Closed-walk bounds for the Γ-matrix Kitaev model on a 1/7-depleted simple cubic lattice, K = (3, 1, 3)

Spins 3/2, each with five anticommuting Hermitian matrices Γ that square to 1, sit on an infinite simple cubic lattice with 1/7 of its sites removed. Its 3D cell has six sites (A1 to A6), and A6(−1,0,0) is A6 shifted by (−1,0,0) cells. Each cell's 15 bonds form three symmetry classes:
class 1, K₁ = 3: A1–A2, A1–A6, A2–A6(−1,0,0), A3–A4(1,0,1), A3–A5, A4–A5(0,0,−1) (making chains)
class 2, K₂ = 1: A1–A3, A1–A4(0,−1,0), A2–A4, A2–A5, A3–A6(0,0,1), A5–A6(0,1,1) (making hexagons)
class 3, K₃ = 3: A1–A5(−1,−1,−1), A2–A3(−1,0,0), A4–A6 (making dimers)
A site uses a different Γ for each of its bonds in H = Σ K ΓᵢΓⱼ. Bound the ground-state energy per site, e, without assuming a flux sector.

Bounds are rounded outwards (lower ones down, upper ones up). Gaps come from the printed bounds.

Kitaev's mapping turns H into free Majorana fermions with conserved bond signs uᵢⱼ = −uⱼᵢ = ±1. For the best signs, e = −⟨|ε|⟩/2, averaged over the eigenvalues ε of Mᵢⱼ = iKuᵢⱼ. Row sums show |ε| ≤ 11. The moments μₙ = ⟨εⁿ⟩ count closed walks, and odd loops cancel against their reverses. Let w₁, w₂ be the mean product of iu around these loops, from −1 (π flux) to 1:
w₁: A1–A2–A4–A6, six squares a cell
w₂: A1–A2–A5–A3, three squares a cell
With ΣK² = 29 at A1,
  μ₂ = 29
  μ₄ = 1437 + 216w₁ + 36w₂
  μ₆ = 83693 + 28512w₁ + 5184w₂ + 5996v
where −1 ≤ v ≤ 1 averages the 34 further loops a cell that 6 steps can trace.

Cauchy–Schwarz gives e ≥ −√μ₂/2 ≥ −2.6926. An even polynomial that touches t = |ε| from above at 4 and 7 uses more:
  116816 + 13605t² − 158t⁴ + t⁶ − 74536t = (t − 4)²(t − 7)²(149 + 22t + t²) ≥ 0.
Averaging gives 74536⟨|ε|⟩ ≤ 368008 − 5616w₁ − 504w₂ + 5996v, which is at most 380124, at w₁ = −1, w₂ = −1 and v = 1. So e ≥ −95031/37268 > −2.5500.

For a trial sector, take u = 1 along each bond as listed, but −1 on A1–A3, A1–A4(0,−1,0), A3–A6(0,0,1) and A5–A6(0,1,1), repeated in every cell. Then w₁ = −1 and w₂ = −1, and this sector has μ₄ = 1185 and μ₆ = 54049. Hölder's inequality gives e ≤ −√(μ₂³/μ₄)/2 ≤ −2.2683, and polynomials under |ε| of degree 8 and 32 give −2.4169 and −2.4989. An uncertified band sum is −2.5000.

Any even polynomial above |ε| on [0, 11] bounds e from below once every loop is given its worst flux. A linear program picks one of each degree, and Sturm's theorem checks it. The last two columns describe the uncertified optimum, and like the gap they use the loop relations.
degree | loop types | e ≥ | with loop relations | relative gap to −2.4989 | touches at t | w₁, w₂
2 | 0 | −2.6926 | −2.6926 | 7.8% | 5.4 | –
4 | 2 | −2.6297 | −2.6297 | 5.2% | 5.0, 11.0 | −1, −1
6 | 9 | −2.5479 | −2.5292 | 1.2% | 3.2, 6.9 | −0.99, −0.99
8 | 51 | −2.5479 | −2.5229 | 0.96% | 3.0, 6.8, 11.0 | −1, −1
10 | 410 | −2.5479 | −2.5082 | 0.37% | 2.6, 6.1, 7.7 | −0.97, −0.97
The 13042 loop relations at degree 10 are among the linear inequalities that follow when two loops' signs fix that of a third.

The best lower bound is the table's entry for degree 10 with loop relations, from a separate polynomial that isn't printed. So −2.5082 ≤ e ≤ −2.4989. At degree 10 with the loop relations, w₁ ≥ −0.8 would force e ≥ −2.4983, so over 90% of those squares have π flux; and w₂ ≥ −0.58 would force e ≥ −2.4986, so over 79% of those squares have π flux.